A Delsarte–Yudin test of an extended cyclic code of length 7 and dimension 4 over GF(3) as a ground state of 1/r² on S¹³

N = 81 classical particles lie on the unit sphere in ℝ¹⁴, and r is the chord between two. The energy E sums 1/r² over all 3240 pairs, and E₀ is its minimum. The candidate is the sequences of length 6 over GF(3) that obey the linear recurrence with characteristic polynomial z⁴ + z³ + 2z + 2, each followed by its sum, with each symbol replaced by a vertex of an equilateral triangle centred at 0 and the whole vector normalized.

Bounds are rounded outwards (lower ones down, upper ones up). Unlike other decimals, differences from a bound (also as percentages) use its printed value, and shares of the slack are rounded so that they add up.

Words that differ in w places have the inner product 1 − (3/14)w. The code is linear, and listing it gives each word's partners as 10 at w = 3, 30 at w = 4, 18 at w = 5, 16 at w = 6, 6 at w = 7.

With t = x·y = 1 − r²/2, a pair has f(t) = 1/(2 − 2t). The zonal polynomials of S¹³ are P₁ = t, P₂ = (14t² − 1)/13, P₃ = (16t³ − 3t)/13, P₄ = (96t⁴ − 32t² + 1)/65, … Decimals are calculated from unrounded values, and then rounded.
t | partners n | f | P₂ | P₃ | P₄
−1/2 | 6 | 1/3 | 5/26 | −1/26 | −1/65
−2/7 | 16 | 7/18 | 1/91 | 166/4459 | −467/31213
−1/14 | 18 | 7/15 | −1/14 | 11/686 | 31/2401
1/7 | 30 | 7/12 | −5/91 | −131/4459 | 929/156065
5/14 | 10 | 7/9 | 11/182 | −235/8918 | −3649/156065
So E/N = ½ Σ n f = 419/20. The candidate's structure factors S_k = 1 + Σ n P_k are S₁ = 0, S₂ = 0, S₃ = 324/637, S₄ = 131949/156065, so it's a 2-design. Any configuration's S_k are sums of squares, and for h = Σ c_k P_k,
2E/N = 81c₀ − h(1) + Σ n (f − h) + Σ_(k≥1) c_k S_k.
A bound needs h ≤ f and c₁, c₂, … ≥ 0.

In an ideal 3-design, the 80 partners would have Σt = −1, Σt² = 67/14, Σt³ = −1. Gauss quadrature puts them at the roots of 924t² + 182t − 53, that is at −0.3574, 0.1605, with weights 26.72, 53.28. Let h touch f nearby. The divided differences of f at −1/3, −1/3, 1/5, 1/5 are
order 0: 3/8, 3/8, 5/8, 5/8
order 1: 9/32, 15/32, 25/32
order 2: 45/128, 75/128
order 3: 225/512
Newton's products expand as
t + 1/3 = 1/3 + P₁
(t + 1/3)² = 23/126 + (2/3) P₁ + (13/14) P₂
(t + 1/3)²(t − 1/5) = 1/90 + (119/720) P₁ + (13/30) P₂ + (13/16) P₃
So h = 3855/7168 + (4819/8192) P₁ + (3705/7168) P₂ + (2925/8192) P₃. The slack f − h = (225/512)(t + 1/3)²(t − 1/5)²/(1 − t) is nonnegative on [−1, 1). Hence E₀/N ≥ (81c₀ − h(1))/2 = (81 × 3855/7168 − 2)/2, and
20.781 ≤ E₀/N ≤ 20.950.

These bounds differ by 0.169, which is 19% of the 0.868 saved over random positions. Of the slack, 7.1% comes from t = −1/2, 0.9% from t = −2/7, 11.0% from t = −1/14, 3.4% from t = 1/7, 23.8% from t = 5/14 and 53.8% from S₃. The candidate is not a ground state: numerical descent reaches a verified E/N ≤ 20.811, which is below the candidate's E/N by 0.139, or 82% of the gap. So 20.781 ≤ E₀/N ≤ 20.811.

Lower degrees give 19.7 (degree 1, contacts at −0.013) and 20.37 (degree 2, contacts at −1, 0.048).